Frustrated O(4) quantum rotors on the kagome lattice

Each site of the infinite kagome lattice (corner-sharing triangles) has a unit vector n with 4 components, whose squared angular momentum L² has levels l(l + 2). A site has 4 neighbours.
H = ½ Σ L_i² + 5 Σ_⟨ij⟩ n_i·n_j.
Bound the ground-state energy per site, e.

Bounds are rounded outwards (lower ones down, upper ones up). Gaps come from the printed bounds.

Write the coupling as −10n·γn, where the matrix γ has −1/4 on bonds. Since (Σ n)² ≥ 0 on each triangle, −1 ≤ γ ≤ 1/2, and dropping L² gives e ≥ −5. Next give each bond the share |γ_ij| of its ends' kinetic energy. Its ground state is rotation invariant, and there it is |γ_ij| times the pendulum L² − 20 cos θ, with cos θ = −n_i·n_j, which is tridiagonal on the zonal harmonics C_l, since cos θ C_l = ((l + 2)C_(l+1) + l C_(l−1))/(2l + 2). Its off-diagonal entries are negative, so putting any positive numbers in place of the C_l bounds it by the least ratio of a row's value to its C_l. Successive ratios C_l/C_(l−1) = 0.591, 0.426, 0.315, 0.243, 0.237, 1, 1, … give at least −11.86. The shares add up to ½ per site, so e ≥ −5.930.

Completing a square gives L_i² ≥ div F_i − F_i² for any tangent field F_i. For a matrix B = b(γ), let F_i be the part of (Bn)_i tangent to the sphere, and s = n_i·(Bn)_i. Then L_i² ≥ 3(B_ii − s) + s² − (Bn)_i², and s² − 3s ≥ −9/4. What is left of H is a quadratic form in unit vectors, which its extreme eigenvalue bounds, so
e ≥ (3/2) tr b − 9/8 − ½ max(b² + 20γ),
with the trace taken per site and the maximum over −1 ≤ γ ≤ 1/2. Closed walks give tr γ² = 4/4² = 1/4, tr γ³ = −4/4³ = −1/16, tr γ⁴ = 28/4⁴, tr γ⁵ = −60/4⁵ and tr γ⁶ = 264/4⁶, while tr γ = 0.
b = 2.58 − 3γ has tr b = 2.58 and b² + 20γ = 6.6564 + 4.52γ + 9γ² ≤ 11.167, so e ≥ −2.839.
b = 3.1 − 3.66γ − 1.47γ² has tr b = 2.7325 and b² + 20γ = 9.61 − 2.692γ + 4.2816γ² + 10.7604γ³ + 2.1609γ⁴ ≤ 10.817, so e ≥ −2.435.
b = 3.23 − 3.41γ − 2.2γ² − 1.1γ³ has tr b = 2.74875 and b² + 20γ = 10.4329 − 2.0286γ − 2.5839γ² + 7.898γ³ + 12.342γ⁴ + 4.84γ⁵ + 1.21γ⁶ ≤ 10.702, so e ≥ −2.353.
The spherical model's b = √(10.534 − 20γ) has tr b ≥ 2.7404 by Gauss quadrature, so e ≥ −2.282.

From above, independent rotors with |ψ|² = exp(κ cos θ), about axes that sum to zero on each triangle, have ⟨cos θ⟩ = m(κ) = I₂(κ)/I₁(κ) and energy (3/8)κm − 5m². At κ = 5.1, m = 0.72435 and e ≤ −1.238. Let |ψ|² be the distribution of the directions of Gaussian vectors, each component with covariance R = (10 + 0.93 − 20γ)^(−1/2). Their correlation ρ ≤ −0.2856 across bonds gives ⟨n_i·n_j⟩ = (9π/32)ρ ₂F₁(½, ½; 3; ρ²) ≤ −0.2541. The kinetic energy is ⅛ of the Fisher information under rotations, which forgetting the lengths can't raise. So it is at most (3/2)(R_ii (R⁻¹)_ii − 1) ≤ 0.8500, and e ≤ 0.8500 − 10 × 0.2541 ≤ −1.691.

The table collects the lower bounds, by the degree of b. Gaps to −1.691 are relative to the best trial state's |e|, 1.691.
method | e ≥ | gap | seconds
single bonds | −5.930 | 251% | –
degree 1 | −2.839 | 68% | 0.005
degree 2 | −2.435 | 44% | 0.009
degree 3 | −2.353 | 39% | 0.01
degree 5 | −2.295 | 36% | 0.02
degree 8 | −2.284 | 35% | 0.1
square root | −2.282 | 35% | 0.09
So −2.282 ≤ e ≤ −1.691. Second-order perturbation theory gives −(2 × 25)/12 ≈ −4.167, below the proved floor.

With the coupling scaled, and the better lower bound's gap relative to the size of the upper bound:
factor | e ≥ (bonds) | e ≥ (square root) | e ≤ | state | gap
1/8 | −0.2382 | −0.0751 | −0.0462 | Gaussian | 63%
1/4 | −0.799 | −0.261 | −0.168 | Gaussian | 55%
1/2 | −2.316 | −0.816 | −0.563 | Gaussian | 45%
2 | −13.96 | −5.79 | −4.54 | Gaussian | 28%
4 | −31.20 | −13.66 | −11.46 | product | 19%
16 | −141.74 | −66.37 | −61.97 | product | 7.1%